Ground-state bootstrap of coupled anharmonic modes

On the whole of ℝ², with ħ = 1, H = 0.25p_x² + 0.5p_y² + V and
  V = x² + 0.5x⁴ − y² + 0.25y⁴ − 0.5x²y² + 0.1xy.
Bound the ground energy E₀ on both sides.

Bounds, including derived ones, are rounded outwards (lower ones down, upper ones up). Widths and growth factors come from the printed numbers, and keep two significant digits.

The ground state is invariant under (x, y) → (−x, −y). The partial derivatives of V are
  V_x = 2x³ − xy² + 2x + 0.1y
  V_y = −x²y + y³ + 0.1x − 2y
Stationarity, ⟨[H, O]⟩ = 0, gives
  O = xp_x: ⟨p_x²⟩ = 4⟨x⁴⟩ − 2⟨x²y²⟩ + 4⟨x²⟩ + 0.2⟨xy⟩
  O = yp_y: ⟨p_y²⟩ = −⟨x²y²⟩ + ⟨y⁴⟩ + 0.1⟨xy⟩ − 2⟨y²⟩
  O = 2xp_y − yp_x: −4⟨x³y⟩ + 3⟨xy³⟩ + 0.2⟨x²⟩ − 6⟨xy⟩ − 0.1⟨y²⟩ = 0
So E₀ = ⟨ε⟩, with ε = 1.5x⁴ − 1.5x²y² + 0.75y⁴ + 2x² + 0.2xy − 2y².

Every state has ⟨O†O⟩ ≥ 0, and the ground state also has ⟨O†[H, O]⟩ ≥ 0, as O cannot lower its energy. For O = ∂_x + W, with a polynomial W, these are ⟨P⟩ ≥ 0 and ⟨N⟩ ≥ 0, where
  P = 2xV_x + W² − W_x, N = ½V_xx − 2WV_x + 0.25W_x² + 0.5W_y², and likewise in the other variables, with their own ⟨p²⟩ from above as the first term of P.

From below:
  O = ∂_x + x + 0.1y: P₁ = 4x⁴ − 2x²y² + 5x² + 0.4xy + 0.01y² − 1
  O = ∂_y + 0.1x + 0.2y: P₂ = −x²y² + y⁴ + 0.01x² + 0.14xy − 1.96y² − 0.2
  ε − 0.25P₁ − 0.5P₂ = 0.5x⁴ − 0.5x²y² + 0.25y⁴ + 0.745x² + 0.03xy − 1.0225y² + 0.35
This equals −0.85 + Σ vᵀGv, where the positive pivots of G's Gaussian elimination show that it is a sum of squares:
  v = (y², x², 1), G = [0.25, −0.25, −0.51525; −0.25, 0.5, 0.3575; −0.51525, 0.3575, 1.2], pivots ≈ 0.25, 0.25, 0.039
  v = (y, x), G = [0.008, 0.015; 0.015, 0.03], pivots ≈ 0.0080, 0.0019
Hence E₀ ≥ −0.85.

From above:
  O = ∂_x + 3x: N₃ = −12x⁴ + 6x²y² − 9x² − 0.6xy − 0.5y² + 3.25
  O = ∂_y + 1.5y: N₄ = 3x²y² − 3y⁴ − 0.5x² − 0.3xy + 7.5y² + 0.125
  −ε − 0.187N₃ − 0.272N₄ = 0.744x⁴ − 0.438x²y² + 0.066y⁴ − 0.181x² − 0.0062xy + 0.0535y² − 0.64175
This equals −0.68 + vᵀGv:
  v = (y², xy, x², 1), G = [0.066, 0, −0.22, 0.02675; 0, 0.002, 0, −0.0031; −0.22, 0, 0.744, −0.0905; 0.02675, −0.0031, −0.0905, 0.03825], pivots ≈ 0.066, 0.0020, 0.011, 0.022
Hence E₀ ≤ 0.68.

Give weight 1 to x and y and weight 2 to each momentum. Both conditions, for all O up to a total weight, and stationarity, for products of two such O, form a semidefinite program in the moments. Its least and greatest ⟨H⟩ bound E₀, and its duals are checked exactly. The width between the bounds is relative to the zero-point energy, E₀ − min V ≈ 1.17.

constraints | free moments | lower | upper | width | seconds
⟨V⟩ with position moments only | 8 | −1.0610 | none | — | 0.02
weight 2, without ⟨O†[H, O]⟩ ≥ 0 | 7 | −0.783 | none | — | 0.02
weight 2 (8 operators) | 7 | −0.783 | 0.637 | 1.2 | 0.04
weight 3 (16 operators) | 15 | 0.030 | 0.379 | 0.30 | 0.07
weight 4 (30 operators) | 24 | 0.1035 | 0.208 | 0.089 | 0.2
weight 5 (50 operators) | 39 | 0.105761 | 0.127 | 0.018 | 0.6
weight 6 (80 operators) | 55 | 0.1058163 | 0.10605 | 2.0×10⁻⁴ | 3
weight 7 (120 operators) | 79 | 0.10581817 | 0.10581906 | 7.6×10⁻⁷ | 13
weight 8 (175 operators) | 104 | 0.10581822 | 0.10581823 | 8.5×10⁻⁹ | 49

Trial states give E₀ ≤ 0.126 (Hartree product) and E₀ ≤ 0.10581824 (44 oscillator states a variable). The bootstrap's upper bound passes the first at weight 6.

With constraints left out at weight 6, each bound's distance from the opposite end of the best interval, [0.10581822, 0.10581823], grows by the factor in brackets:

restriction | lower | upper
momenta appear in no product | −0.015 (×63000) | 0.494 (×1700)
no product of two momenta | 0.10571 (×56) | 0.178 (×310)
no O above weight 2 mixes variables | 0.0992 (×3400) | 0.214 (×470)
⟨O†O⟩ only without momenta | 0.105773 (×23) | 0.1089 (×13)
no O of weight 6 acts on x | 0.105791 (×14) | 0.1070 (×5.1)

The same constraints bound other means. The further columns are uncertified.

mean of | certified at weight 6 | a loose optimum at weight 2, without ⟨O†[H, O]⟩ ≥ 0 | Hartree product state
x² | [0.27635, 0.27639] | 0.5612 | 0.25
y² | [1.49417, 1.49455] | 2.62 | 1.45
xy | [−0.09099, −0.09092] | −0.38 | 0 within 10⁻⁴
x⁴ | [0.21512, 0.21517] | 0.3150 | 0.18
p_x² | [0.96875, 0.96882] | 0.49 | 1.00

The loose optimum has ⟨x⁴⟩/⟨x²⟩² = 1.00, as if |x| took a single value, while the true ratio is in [2.816, 2.818]. The covariance of x and y is in [−0.09099, −0.09092], so they are anticorrelated. O = −0.24x + y + 0.01x³ + 0.05x²y + 0.04xy² has zero mean, ⟨O[H, O]⟩ ≤ 0.518 and ⟨O²⟩ ≥ 1.5749, so E₁ − E₀ ≤ 0.329 (diagonalization gives 0.247).